A ring of 14 squares around 2/5 of a flux quantum

A · · · ·
B C D · ·
E ○ F G ·
H ○ ○ I J
K L M N ·

A flux f = 2/5 threads the hole ○, and the lettered unit squares are field-free, with Neumann walls. Bound the lowest eigenvalue λ₁ of the continuum magnetic Laplacian.

Bounds, including those on the difference between two levels, are rounded outwards (lower ones down, upper ones up). Gaps and that difference come from the printed bounds.

For an upper bound, let ψ have constant modulus, and let its phase change only across the strips from the hole to the outside: C, E, H, L and M of length 1; DF, FG and IJ of length 2. They cross at right angles in F, and add like resistors, to Σ1/length = 13/2, so λ₁ ≤ (4π/5)²/(14×13/2) ≤ 0.0695.

From below, split ψ into its means on the squares and a remainder, which costs at least π². That gives 1/λ₁ ≤ 1/a + 1/π², where a is the lowest level of the squares' graph Laplacian, with the phase 4π/5 on KL. Less 0.0371, that matrix has these Gaussian pivots:

square | neighbours | diagonal | pivot
A | B | 0.9629 | 0.963
B | A C E | 2.9629 | 1.924
C | B D | 1.9629 | 1.443
D | C F | 1.9629 | 1.270
E | B H | 1.9629 | 1.154
F | D G | 1.9629 | 1.106
G | F I | 1.9629 | 1.059
H | E K | 1.9629 | 0.995
I | G J N | 2.9629 | 1.974
J | I | 0.9629 | 0.456
K | H L | 1.9629 | 0.911
L | K M | 1.9629 | 0.865
M | L N | 1.9629 | 0.806
N | I M | 1.9629 | 1.1×10⁻⁵

All 14 are positive, so a > 0.0371 and λ₁ ≥ 0.0369. On Crouzeix–Raviart triangles of diameter h:

h | edges | Liu's bound | linear Ritz | gap/Ritz | time
1 | 98 | 0.0422 | 0.0534 | 21% | 20 ms
1/2 | 364 | 0.0449 | 0.0495 | 9.3% | 30 ms
1/4 | 1400 | 0.0461 | 0.0480 | 4.0% | 60 ms
1/8 | 5488 | 0.04665 | 0.04737 | 1.5% | 0.3 s

Given Liu's bound on a higher level, Lehmann–Goerisch with quartic elements encloses two.

f | graph bound | given | λ₁ | λ₂ | strips' bound
1/10 | 0.00233 | λ₃ ≥ 0.345 | 0.003001 to 0.003002 | 0.2261 to 0.2262 | π²/2275 ≤ 0.00434
1/5 | 0.00936 | λ₃ ≥ 0.393 | 0.01197 to 0.01198 | 0.1844 to 0.1845 | 4π²/2275 ≤ 0.0174
3/10 | 0.0209 | λ₃ ≥ 0.441 | 0.02678 to 0.02679 | 0.1439 to 0.1440 | 9π²/2275 ≤ 0.0391
2/5 | 0.0369 | λ₃ ≥ 0.481 | 0.04699 to 0.04700 | 0.1079 to 0.1080 | 16π²/2275 ≤ 0.0695
9/20 | 0.0464 | λ₃ ≥ 0.493 | 0.05840 to 0.05841 | 0.09249 to 0.09251 | 81π²/9100 ≤ 0.0879
1/2 | 0.0550 | λ₃ ≥ 0.497 | 0.06598 to 0.06599 | 0.08357 to 0.08359 | π²/91 ≤ 0.109

At f = 1/2 they avoid crossing by 0.0175 to 0.0177, and the lower quartic state has these probabilities, in percent and uncertified:

 9.4    ·    ·    ·    ·
 7.9 10.1 12.0    ·    ·
 4.2    ○ 12.2 11.8    ·
 1.1    ○    ○  9.7 10.7
<0.1  0.7  3.4  6.8    ·